NO¹⁴⁺ at a bond length of 0.4: bounding the mean distance from the nucleus of charge 7 from both sides by a moment bootstrap

An electron moves around two fixed nuclei on the z axis: A, of charge 8, at z = −0.2, and B, of charge 7, at z = 0.2. Its distances are a from A and b from B. E is the ground-state energy. In atomic units, without the constant Coulomb energy between A and B,
  H = −∇²/2 + V, with V = −8/a − 7/b.
Take it as known from a trial state that E ≤ −51.925. The trial state's other means are not bounds, however. The task is to bound the mean distance from the nucleus of charge 7 in the exact state, without a basis set.

The configurations are |a − b| ≤ 0.4 ≤ a + b. Let c = (a² + b² − 0.16)/(2ab), the cosine of the angle between the directions to A and B. The lowest state is unique and has no nodes, so it is a function of a and b. With Δ = ∇²,
  |∇a|² = 1, |∇b|² = 1, ∇a·∇b = c, Δa = 2/a, Δb = 2/b.
The quantity to bound is the mean of O = b. In the trial state, which comes from a large variational calculation, this mean is about 0.345 (computed).

Let ψ be the lowest state, ⟨X⟩ the mean of X with weight |ψ|², and g = ∇ ln ψ. For any function f, ⟨f(H − E)⟩ = 0, which after integrating by parts reads
  ⟨f|g|²/2 + f(V − E) − Δf/4⟩ = 0.
For any vector field Y, integrating by parts gives
  ⟨Y·g + div Y/2⟩ = 0,
where div(h∇v) = ∇h·∇v + hΔv. Here Y and ∇f must stay bounded near the charges, have no jumps, and grow at most like a power, so that no boundary term is left. The bootstrap keeps a few of these identities, forgets that they come from a wave function, and allows any probability distribution of the configuration and of g that satisfies them. The bound is the most extreme mean of any allowed distribution. An identity that this distribution already satisfies can't improve it alone. One that it violates may not either, if other distributions tie with it. To prove a bound, add the identities with multipliers, so that f and Y become sums. Completing the square in g gives
  ⟨f(V − E) − Δf/4 + div Y/2 − |Y|²/(2f)⟩ ≤ 0, provided that f ≥ 0.
As f ≥ 0, this stays true with E raised to −51.925. Call the function in these brackets U. Then if O + U ≥ C everywhere, ⟨O⟩ ≥ C, and if O − U ≤ C everywhere, ⟨O⟩ ≤ C. “Proved” means that this was verified rigorously for all configurations by Bernstein subdivision. Proved bounds are rounded outwards. Limits are for ε → 0⁺, and a vanishing probability can still add to a mean that is large there. The distributions are rounded, so they meet even the kept identities only to within about 3% of their terms.

Each round scans a list of 27 simple identities (26 for the upper bound) for single additions, taking each f with its matching Y. It also looks for groups, by adding all the identities up to some degree and, if they gain, dropping the least useful in turn. It sets aside additions that gain too little, are numerically doubtful, or would bring more than 6 new identities or 14 in all. Of the rest it keeps the one with the largest estimate of ln(old gap/new gap)/(n + 1), even if another has a better bound. Here n is the number of identities added, and the gap is to the trial state's mean of O. Any other additions shown are picked afterwards, and only if their bounds are worse and don't nearly tie. The tests on the distributions also come afterwards, and play no part in the choice.

First the lower bound. Start with (1), (2) and (3):
  (1) f = 1: ⟨|g|²⟩/2 − 8⟨1/a⟩ − 7⟨1/b⟩ − E = 0.
  (2) Y = ∇a: ⟨∇a·g⟩ + ⟨1/a⟩ = 0.
  (3) Y = ∇b: ⟨∇b·g⟩ + ⟨1/b⟩ = 0.
With f = 0.0001 and Y = 0.0008∇a + 0.002∇b, ⟨O⟩ ≥ 0.03 is proved.

Round 1. Some of the candidate identities:
  (4) f = a: ⟨a|g|²⟩/2 − ⟨1/a⟩/2 − 8 − 7⟨a/b⟩ − E⟨a⟩ = 0.
  (5) Y = a∇b: ⟨a∇b·g⟩ + ⟨a/b⟩ + ⟨c⟩/2 = 0.
  (6) f = b²: ⟨b²|g|²⟩/2 − 3/2 − 8⟨b²/a⟩ − 7⟨b⟩ − E⟨b²⟩ = 0.
  (7) Y = b²∇a: ⟨b²∇a·g⟩ + ⟨b²/a⟩ + ⟨bc⟩ = 0.
  (8) Y = b²∇b: ⟨b²∇b·g⟩ + 2⟨b⟩ = 0.
  (9) f = b: ⟨b|g|²⟩/2 − ⟨1/b⟩/2 − 7 − 8⟨b/a⟩ − E⟨b⟩ = 0.
  (10) Y = b∇a: ⟨b∇a·g⟩ + ⟨b/a⟩ + ⟨c⟩/2 = 0.
  (11) Y = b∇b: ⟨b∇b·g⟩ + 3/2 = 0.
Adding identities to those kept so far would give (computed):
  (4) and (5): ⟨O⟩ ≥ 0.21
  (6), (7) and (8): ⟨O⟩ ≥ 0.14
  (9), (10) and (11): ⟨O⟩ ≥ 0.12
Keep (4) and (5). Leaving one of them out would give, for example (computed):
  (4) alone: ⟨O⟩ ≥ 0.07
With f = 0.0007 + 0.03a and Y = 0.03∇a + (0.26a − 0.0002)∇b, ⟨O⟩ ≥ 0.207 is proved.
The allowed distribution with the smallest ⟨O⟩ is about this one (computed), which no wave function has:
  probability 0.35 at a = 0.059, b = 0.376 (on the side of A), with g = −12.1∇a − 6.13∇b
  probability 0.34 at a = 0.358, b = 0.143 (on the side of B), with g = −2.62∇a − 8.12∇b
  probability 0.31 at a = 0.499, b = 0.099 (on the axis, on the side of B), with g = −1.9∇a − 8.27∇b

Round 2. Some of the candidate identities, tested on this distribution with E = −51.925:
  (12) f = a²: ⟨a²|g|²⟩/2 − 3/2 − 7⟨a²/b⟩ − 8⟨a⟩ − E⟨a²⟩ = 0.
    Here the left side is 5.56 − 1.50 − 7.61 − 2.38 + 6.33 ≈ 0.40.
  (13) Y = a²∇a: ⟨a²∇a·g⟩ + 2⟨a⟩ = 0.
    Here the left side is −0.872 + 0.594 ≈ −0.278.
  (9) as above.
    Here the left side is 12.0 − 3.2 − 7.0 − 19.4 + 11.0 ≈ −6.6.
  (10) as above.
    Here the left side is −1.71 + 2.43 + 0.08 ≈ 0.80.
  (11) as above.
    Here the left side is −0.96 + 1.50 ≈ 0.54.
  (14) Y = a²∇b: ⟨a²∇b·g⟩ + ⟨a²/b⟩ + ⟨ac⟩ = 0.
    Here the left side is −1.13 + 1.09 + 0.13 ≈ 0.09.
  (6) as above.
    Here the left side is 3.69 − 1.50 − 6.91 − 1.48 + 3.09 ≈ −3.11.
  (7) as above.
    Here the left side is −0.538 + 0.864 − 0.020 ≈ 0.306.
  (8) as above.
    Here the left side is −0.184 + 0.422 ≈ 0.238.
Adding identities to those kept so far would give (computed):
  (9), (10) and (11): ⟨O⟩ ≥ 0.251
  (12), (13) and (14): ⟨O⟩ ≥ 0.257
  (11): ⟨O⟩ ≥ 0.222
  (6), (7) and (8): no gain (meaning under about 1% of what is left to gain)
Keep (12), (13) and (14). Leaving one of them out would give, for example (computed):
  (12) and (13) alone: ⟨O⟩ ≥ 0.212
With f = 0.0184 − 0.015a + 0.19a² and Y = (0.14 + 0.1a²)∇a + (0.024 + 0.08a + 1.6a²)∇b, ⟨O⟩ ≥ 0.254 is proved.
The allowed distribution with the smallest ⟨O⟩ is about this one (computed), which no wave function has:
  probability 0.491 at a = 0.141, b = 0.336 (on the side of A), with g = −7.08∇a − 3.34∇b
  probability 0.43 at a = 0.422, b = 0.129 (on the side of B), with g = −3.44∇a − 7.47∇b
  probability 0.079 at a = 0.045, b = 0.445 (on the axis, on the side of A), with g = −7.74∇a − 1.7∇b

Round 3. Some of the candidate identities, tested on this distribution with E = −51.925:
  (9) as above.
    Here the left side is 7.8 − 2.5 − 7.0 − 16.7 + 13.3 ≈ −5.1.
  (10) as above.
    Here the left side is −1.66 + 2.08 + 0.04 ≈ 0.46.
Adding identities to those kept so far would give (computed):
  (9): ⟨O⟩ ≥ 0.281
  (10): ⟨O⟩ ≥ 0.276
Keep (9). With f = 0.0143 − 0.002a − 0.006b + 0.115a² and Y = (0.097 + 0.07a²)∇a + (0.02 + 0.07a + 1.1a²)∇b, ⟨O⟩ ≥ 0.277 is proved.
The allowed distribution with the smallest ⟨O⟩ is about this one (computed), which no wave function has:
  probability 0.325 at a = 0.14, b = 0.26 (between A and B, on the side of A), with g = −6.69∇a − 3.49∇b
  probability 0.25 at a = 0.406, b = 0.113 (on the side of B), with g = −3.42∇a − 7.23∇b
  probability 0.18 at a = 0.071, b = 0.471 (on the axis, on the side of A), with g = −8.17∇a − 2.56∇b
  probability 0.16 at a = 0.42, b = 0.12 (on the side of B), with g = −3.31∇a − 7.37∇b
  probability 0.085 at a = 0.35, b = 0.75 (on the axis, on the side of A), with g = −4.55∇a − 7.73∇b

Round 4. Some of the candidate identities, tested on this distribution with E = −51.925:
  (15) f = ab: ⟨ab|g|²⟩/2 − ⟨a/b⟩/2 − ⟨b/a⟩/2 − 7⟨a⟩ − 8⟨b⟩ − ⟨c⟩/2 − E⟨ab⟩ = 0.
    Here the left side is 2.83 − 0.85 − 1.05 − 1.80 − 2.24 − 0.02 + 3.10 ≈ −0.03.
  (16) Y = ab∇a: ⟨ab∇a·g⟩ + 3⟨b⟩/2 + ⟨ac⟩/2 = 0.
    Here the left side is −0.476 + 0.421 + 0.019 ≈ −0.036.
  (17) Y = ab∇b: ⟨ab∇b·g⟩ + 3⟨a⟩/2 + ⟨bc⟩/2 = 0.
    Here the left side is −0.459 + 0.385 + 0.038 ≈ −0.036.
  (11) as above.
    Here the left side is −1.81 + 1.50 ≈ −0.31.
Adding identities to those kept so far would give (computed):
  (15), (16) and (17): ⟨O⟩ ≥ 0.3122
  (16): ⟨O⟩ ≥ 0.2812
  (11): ⟨O⟩ ≥ 0.2895
Keep (15), (16) and (17). Leaving one of them out would give, for example (computed):
  (15) and (17) alone: ⟨O⟩ ≥ 0.3115
  (15) and (16) alone: ⟨O⟩ ≥ 0.2844
With f = 0.02379 + 0.0238a − 0.0116b + 0.098a² − 0.09ab and Y = (0.1474 − 0.004a² − 0.1ab)∇a + (0.041 + 0.3a + a² − 0.9ab)∇b, ⟨O⟩ ≥ 0.311 is proved.

Now the upper bound. Start with (1), (2) and (3).
No bound is found with these alone, so the search first adds (9) and (10).
With f = 0.0003 + 0.05483b and Y = (0.45b − 0.002)∇a + 0.04∇b, ⟨O⟩ ≤ 0.456 is proved.
The allowed distribution with the largest ⟨O⟩ is about this one (computed), which no wave function has:
  probability 0.906 at a = 0.482, b = 0.082 (on the axis, on the side of B), with g = −7.28∇a − 8.34∇b
  probability 0.094 at a = 0.3845, b = 0.0155 (between A and B, on the side of B), with g = −4.3∇a − 34.8∇b
  probability 9.1ε at a = ε, b = 0.4 + ε (at A), with g = −8.01∇a − 1.8∇b
  probability 0.38ε at a = 1/ε, b = 1/ε + 0.4 (far away, on the axis, on the side of A), with g = −8.21∇a

Round 1. Some of the candidate identities, tested on this distribution with E = −51.925:
  (11) as above.
    Here the left side is −4.32 + 1.50 ≈ −2.82.
  (15) as above.
    Here the left side tends to +∞.
  (16) as above.
    Here the left side tends to −∞.
  (17) as above.
    Here the left side tends to −∞.
  (5) as above.
    Here the left side is −11.0 + 7.7 + 0.4 ≈ −2.9.
Adding identities to those kept so far would give (computed):
  (11): ⟨O⟩ ≤ 0.385
  (15), (16) and (17): ⟨O⟩ ≤ 0.417
  (5): ⟨O⟩ ≤ 0.441
Keep (11). With f = 0.00028 + 0.0445b and Y = (0.37b − 0.003)∇a + (0.034 − 0.03b)∇b, ⟨O⟩ ≤ 0.387 is proved.
The allowed distribution with the largest ⟨O⟩ is about this one (computed), which no wave function has:
  probability 0.556 at a = 0.39, b = 0.51 (on the side of A), with g = −8.08∇a − 0.81∇b
  probability 0.21 at a = 0.033, b = 0.367 (between A and B, on the side of A), with g = −7.99∇a − 1.4∇b
  probability 0.2 at a = 0.5, b = 0.1 (on the axis, on the side of B), with g = −7.19∇a − 6.55∇b
  probability 0.034 at a = 0.38, b = 0.02 (between A and B, on the side of B), with g = −3.8∇a − 28.5∇b
  probability 0.0048ε at a = 1/ε + 0.4, b = 1/ε (far away, on the axis, on the side of B), with g = −8.31∇a + 0.67∇b

Round 2. Some of the candidate identities, tested on this distribution with E = −51.925:
  (8) as above.
    Here the left side tends to −∞.
  (15) as above.
    Here the left side tends to +∞.
  (16) as above.
    Here the left side tends to −∞.
  (18) f = ab²: ⟨ab²|g|²⟩/2 − 3⟨a⟩/2 − ⟨b²/a⟩/2 − 7⟨ab⟩ − 8⟨b²⟩ − ⟨bc⟩ − E⟨ab²⟩ = 0.
    Here the left side tends to +∞.
  (19) Y = ab²∇a: ⟨ab²∇a·g⟩ + 3⟨b²⟩/2 + ⟨abc⟩ = 0.
    Here the left side tends to −∞.
  (17) as above.
    Here the left side tends to −∞.
  (4) as above.
    Here the left side is 21.7 − 4.1 − 8.0 − 14.6 + 17.7 ≈ 12.7.
  (20) Y = a∇a: ⟨a∇a·g⟩ + 3/2 = 0.
    Here the left side is −3.00 + 1.50 ≈ −1.50.
  (5) as above.
    Here the left side is −2.97 + 2.09 + 0.15 ≈ −0.73.
Adding identities to those kept so far would give (computed):
  (8), (15), (16), (18) and (19): ⟨O⟩ ≤ 0.358
  (15), (16) and (17): ⟨O⟩ ≤ 0.383
  (4), (5) and (20): ⟨O⟩ ≤ 0.377
  (5): ⟨O⟩ ≤ 0.384
Keep (8), (15), (16), (18) and (19). Leaving one of them out would give, for example (computed):
  (8), (15), (16) and (18) alone: ⟨O⟩ ≤ 0.375
  (8), (15), (18) and (19) alone: ⟨O⟩ ≤ 0.378
With f = 0.01812 + 0.1008b − 0.216ab + 0.24ab² and Y = (0.048 + 0.99b − 2.1ab + 2.4ab²)∇a + (0.1393 − 0.187b + 0.189b²)∇b, ⟨O⟩ ≤ 0.3581 is proved.
The allowed distribution with the largest ⟨O⟩ is about this one (computed), which no wave function has:
  probability 0.392 at a = 0.111, b = 0.335 (on the side of A), with g = −7.08∇a − 2.1∇b
  probability 0.25 at a = 0.37, b = 0.44 (on the side of A), with g = −7.05∇a − 2.1∇b
  probability 0.18 at a = 0.082, b = 0.482 (on the axis, on the side of A), with g = −7.78∇a − 1.5∇b
  probability 0.073 at a = 0.3, b = 0.1 (between A and B, on the side of B), with g = −4.06∇a − 5.46∇b
  probability 0.047 at a = 0.46, b = 0.16 (on the side of B), with g = −3.78∇a − 5.39∇b
  probability 0.045 at a = 0.485, b = 0.085 (on the axis, on the side of B), with g = −2.9∇a − 6.7∇b
  probability 0.013 at a = 0.4, b = 0.8 (on the axis, on the side of A), with g = −8.59∇a − 1.2∇b

Round 3. Some of the candidate identities, tested on this distribution with E = −51.925:
  (6) as above.
    Here the left side is 4.83 − 1.50 − 8.51 − 2.50 + 7.52 ≈ −0.16.
  (17) as above.
    Here the left side is −0.370 + 0.332 + 0.046 ≈ 0.008.
  (13) as above.
    Here the left side is −0.498 + 0.443 ≈ −0.055.
  (4) as above.
    Here the left side is 6.7 − 3.4 − 8.0 − 6.9 + 11.5 ≈ −0.1.
  (20) as above.
    Here the left side is −1.53 + 1.50 ≈ −0.03.
  (5) as above.
    Here the left side is −1.07 + 0.99 + 0.07 ≈ −0.01.
Adding identities to those kept so far would give (computed):
  (6), (13) and (17): ⟨O⟩ ≤ 0.3541
  (4), (5) and (20): ⟨O⟩ ≤ 0.3561
  (5): no gain
Keep (6), (13) and (17). Leaving one of them out would give, for example (computed):
  (6) and (17) alone: ⟨O⟩ ≤ 0.3553
  (6) and (13) alone: ⟨O⟩ ≤ 0.3555
With f = 0.010755 + 0.10784b − 0.1988ab − 0.02b² + 0.253ab² and Y = (0.0454 + 0.853b − 0.04a² − 1.9ab + 2.4ab²)∇a + (0.0906 − 0.045b + 0.13ab + 0.02b²)∇b, ⟨O⟩ ≤ 0.3545 is proved.

Together, 0.311 ≤ ⟨O⟩ ≤ 0.3545.